Exactly solvable pieces for the spin-5/2 Heisenberg model on a partly triangle-decorated martini lattice, J = (1, 1/3, 1/4, −1/2)

Spins 5/2 sit on the infinite martini lattice with an extra site joined to both ends of each bond of one kind. Its 2D cell has seven sites (A, B1 to B3, C1 to C3), and B2(−1,1) is B2 shifted by (−1,1) cells. Each cell's twelve bonds form four symmetry classes:
class 1, J₁ = 1: B1–B2(−1,1), B1–B3(0,1), B2–B3(1,0) (original bonds, making triangles)
class 2, J₂ = 1/3: A–B1, A–B2, A–B3 (original bonds, making three-arm stars)
class 3, J₃ = 1/4: B1–C1, B2–C2, B3–C3 (making dimers)
class 4, J₄ = −1/2: A–C1, A–C2, A–C3 (making three-arm stars)
H = Σ J Sᵢ·Sⱼ counts each bond once, with ħ = 1. Bound the ground-state energy per site, e.

Decimal bounds are rounded outwards (lower ones down, upper ones up). Gaps and percentages come from the printed numbers.

Let cₖ be the mean of ⟨S·S⟩ over class k. The classes have 3/7, 3/7, 3/7 and 3/7 bonds per site, so e = (3/7)c₁ + (1/7)c₂ + (3/28)c₃ − (3/14)c₄. An operator inequality on a small piece, averaged over its symmetry copies, constrains c₁, c₂, c₃ and c₄ in any state. Minimizing e under such constraints gives a lower bound. A piece's sites are numbered as listed, and a sum of spins shares its letter with its quantum number.

Single bonds allow −35/4 ≤ c₁, c₂, c₃, c₄ ≤ 25/4, so e ≥ −815/112, with the optimum c = (−35/4, −35/4, −35/4, 25/4).

Stars.
(a) On the three-arm star {B1, A, B3(0,1), B2(−1,1)}, K = S₂+S₃+S₄ and T = S₁+K give S₁·K = (1/2)T(T+1) − (1/2)K(K+1) − 35/8, with minimum −85/4 at (K, T) = (15/2, 5) (next −75/4 at (13/2, 4), then −65/4 at (11/2, 3)). Its bonds 1–3, 1–4 (class 1) and 1–2 (class 2) give 2c₁ + c₂ ≥ −85/4, which the last optimum's −105/4 violates.
(b) The three-arm star {B1, C1, B3(0,1), B2(−1,1)} has the levels of (a). Its bonds 1–3, 1–4 (class 1) and 1–2 (class 3) give 2c₁ + c₃ ≥ −85/4, which the last optimum's −105/4 violates.
(c) On the four-arm star {B1, A, C1, B3(0,1), B2(−1,1)}, K = S₂+S₃+S₄+S₅ and T = S₁+K give S₁·K = (1/2)T(T+1) − (1/2)K(K+1) − 35/8, with minimum −55/2 at (K, T) = (10, 15/2) (next −25 at (9, 13/2), then −45/2 at (8, 11/2)). Its bonds 1–4, 1–5 (class 1), 1–2 (class 2) and 1–3 (class 3) give 2c₁ + c₂ + c₃ ≥ −55/2, which the last optimum's −35 violates.
By c₄ ≤ 25/4, (a), (b) and (c), e = (3/14)(−c₄) + (3/28)(2c₁ + c₂) + (1/14)(2c₁ + c₃) + (1/28)(2c₁ + c₂ + c₃) ≥ −75/56 − 255/112 − 85/56 − 55/56 = −685/112, now at c = (−15/2, −25/4, −25/4, 25/4).

Simplices.
(d) On the triangle {B1, B3(0,1), B2(−1,1)}, T = S₁+S₂+S₃ gives S₁·S₂ + S₁·S₃ + S₂·S₃ = (1/2)T(T+1) − 105/8, with minimum −51/4 at T = 1/2 (next −45/4 at 3/2, then −35/4 at 5/2). Its three bonds of class 1 give 3c₁ ≥ −51/4, which the last optimum's −45/2 violates.
The new optimum also rests on pieces of an earlier kind.
(e) On the two-arm star {B1, A, C1}, K = S₂+S₃ and T = S₁+K give S₁·K = (1/2)T(T+1) − (1/2)K(K+1) − 35/8, with minimum −15 at (K, T) = (5, 5/2) (next −25/2 at (4, 3/2), then −23/2 at (5, 7/2)). Its bonds 1–2 (class 2) and 1–3 (class 3) give c₂ + c₃ ≥ −15, which the last optimum's −25/2 satisfies.
(f) The three-arm star {A, B1, B2, B3} has the levels of (a). Its three bonds of class 2 give 3c₂ ≥ −85/4, which the last optimum's −75/4 satisfies.
By c₄ ≤ 25/4, (e), (f) and (d), e = (3/14)(−c₄) + (3/28)(c₂ + c₃) + (1/84)(3c₂) + (1/7)(3c₁) ≥ −75/56 − 45/28 − 85/336 − 51/28 = −241/48, now at c = (−17/4, −85/12, −95/12, 25/4).

Pieces with weighted inner bonds.
(g) On the tailed triangle {B1, A, B3(0,1), B2(−1,1)}, K = S₃+S₄, L = S₂+K and T = S₁+L give 6S₁·L + 5S₃·S₄ = 3T(T+1) − 3L(L+1) + (5/2)K(K+1) − 70, with minimum −445/4 at (K, L, T) = (2, 9/2, 2) and (3, 11/2, 3) (next −425/4 at (1, 7/2, 1) and (4, 13/2, 4)). Its bonds 1–3, 1–4, 3–4 (class 1) and 1–2 (class 2), counted with their weights, give 17c₁ + 6c₂ ≥ −445/4, which the last optimum's −459/4 violates.
(h) On the 5-site piece {B1, A, C1, B3(0,1), B2(−1,1)}, K = S₄+S₅, L = S₂+S₃+K and T = S₁+L give 6S₁·L + 5S₄·S₅ = 3T(T+1) − 3L(L+1) + (5/2)K(K+1) − 70, with minimum −595/4 at (K, L, T) = (2, 7, 9/2) and (3, 8, 11/2) (next −575/4 at (1, 6, 7/2) and (4, 9, 13/2)). Its bonds 1–4, 1–5, 4–5 (class 1), 1–2 (class 2) and 1–3 (class 3), counted with their weights, give 17c₁ + 6c₂ + 6c₃ ≥ −595/4, which the last optimum's −649/4 violates.
By c₄ ≤ 25/4, (d), (g) and (h), e = (3/14)(−c₄) + (1/126)(3c₁) + (1/168)(17c₁ + 6c₂) + (1/56)(17c₁ + 6c₂ + 6c₃) ≥ −75/56 − 17/168 − 445/672 − 85/32 = −533/112, now at c = (−17/4, −13/2, −25/4, 25/4).

Trial states give upper bounds.
Point the spins in a plane, with A at 0°, B1 at 180°, B2 at 180°, B3 at 180°, C1 at 0°, C2 at 0°, C3 at 0°, and turn them by 120° and 240° per cell along the two axes. Then c₁ = (25/4)cos 120°, c₂ = (25/4)cos 180°, c₃ = (25/4)cos 180° and c₄ = (25/4)cos 0°, so e ≤ −475/112 < −4.2410.
Put B1, B2 and B3 down and A, C1, C2 and C3 up, reversing with each step along the second axis. Then 2 of 3, 3 of 3, 3 of 3 and 0 of 3 bonds are antiparallel, so c = (−25/12, −25/4, −25/4, 25/4) and e ≤ −425/112 < −3.7946.
On each antiparallel bond, with i up and j down, now apply exp(−2iθ SˣᵢSʸⱼ), and write s = sin θ, u = cos θ. These gates commute, and a partner of spin S shortens a site's mean spin by u^(2S). Summing 2S over a site's partners gives m = 15 (A, B2, B3), 20 (B1) and 5 (C1, C2, C3). With g = uᵐ⁻¹, a gated bond's ⟨S·S⟩ is multiplied by gᵢgⱼ + s(gᵢ + gⱼ), and any other's by u^(2S) for each partner that its ends don't share:
  c₁ = (25/12)u²⁰ − (25/6)u³³ − (25/6)su¹⁴ − (25/6)su¹⁹
  c₂ = −(25/6)u²⁸ − (25/12)u³³ − (125/12)su¹⁴ − (25/12)su¹⁹
  c₃ = −(25/6)u¹⁸ − (25/12)u²³ − (25/4)su⁴ − (25/6)su¹⁴ − (25/12)su¹⁹
  c₄ = (25/4)u¹⁰
At s = 0.07, c ≈ (−2.4190, −6.6546, −6.8096, 6.0984) and e ≤ −4.0237.
Or isolate the three-arm star {A, C1, C2, C3} and the triangle {B1, B3(0,1), B2(−1,1)}, repeated in every cell. Rotation-averaged ground states make all other bonds vanish. On {A, C1, C2, C3}, K = S₂+S₃+S₄ and T = S₁+K give −(1/2)S₁·K = −(1/4)T(T+1) + (1/4)K(K+1) + 35/16, with minimum −75/8 at (K, T) = (15/2, 10). On {B1, B3(0,1), B2(−1,1)}, the levels are those of (d). So e ≤ (−75/8 − 51/4)/7 = −177/56 < −3.1607.

Each row keeps the pieces above it, except in the last column. Gaps run from the exact fractions above to the −475/112 of the coplanar state, relative to its magnitude.
pieces added | inequalities kept for these pieces (the strongest for each left side) | e ≥ | gap | e ≥ from these and single bonds
single bonds | 8 | −7.2768 | 72% | −7.2768
stars | 16 | −6.1161 | 44% | −6.1161
simplices | 2 | −5.0209 | 18% | −5.3483
pieces with weighted inner bonds | 176 | −4.7590 | 12% | −4.7611
The last column also rests on:
  17c₁ + 6c₃ ≥ −445/4, from weights 6 (1–2, 1–3, 1–4) and 5 (3–4) on the tailed triangle {B1, C1, B3(0,1), B2(−1,1)}
  for simplices, e = (1/7)c₂ + (3/28)c₃ + (3/14)(−c₄) + (1/7)(3c₁) ≥ −5/4 − 15/16 − 75/56 − 51/28 = −599/112
  for pieces with weighted inner bonds, e = (3/14)(−c₄) + (1/136)(17c₁ + 6c₂) + (1/714)(17c₁ + 6c₃) + (47/2856)(17c₁ + 6c₂ + 6c₃) ≥ −75/56 − 445/544 − 445/2856 − 235/96 = −1295/272
Of the inequalities kept in all rows together, 185 aren't printed above, as no bound in the table needs them.

So −4.7590 ≤ e ≤ −4.2410. The coplanar state, with c = (−25/8, −25/4, −25/4, 25/4), leaves slack 0 in c₄ ≤ 25/4, 27/8 in (d), 165/8 in (g) and 165/8 in (h). Multiplied by 3/14, 1/126, 1/168 and 1/56, that is 0%, 5%, 24% and 71% of the gap of 29/56. With e ≤ −475/112, single bonds and the lettered inequalities force −4.250 ≤ c₁ ≤ −2.430; −7.084 ≤ c₂ ≤ −1.000; c₃ ≤ −1.416; c₄ ≥ 3.833.

Varying J₂ alone also uses:
  17c₁ + 6c₃ ≥ −445/4, as above
The bound is then a broken line:
J₂ | optimal c | e ≥
0 to 1/4 | (−17/4, −25/4, −13/2, 25/4) | −27/7 − (75/28)J₂
1/4 to 6/17 | (−17/4, −13/2, −25/4, 25/4) | −429/112 − (39/14)J₂
6/17 to 2 | (−275/68, −85/12, −25/4, 25/4) | −7125/1904 − (85/28)J₂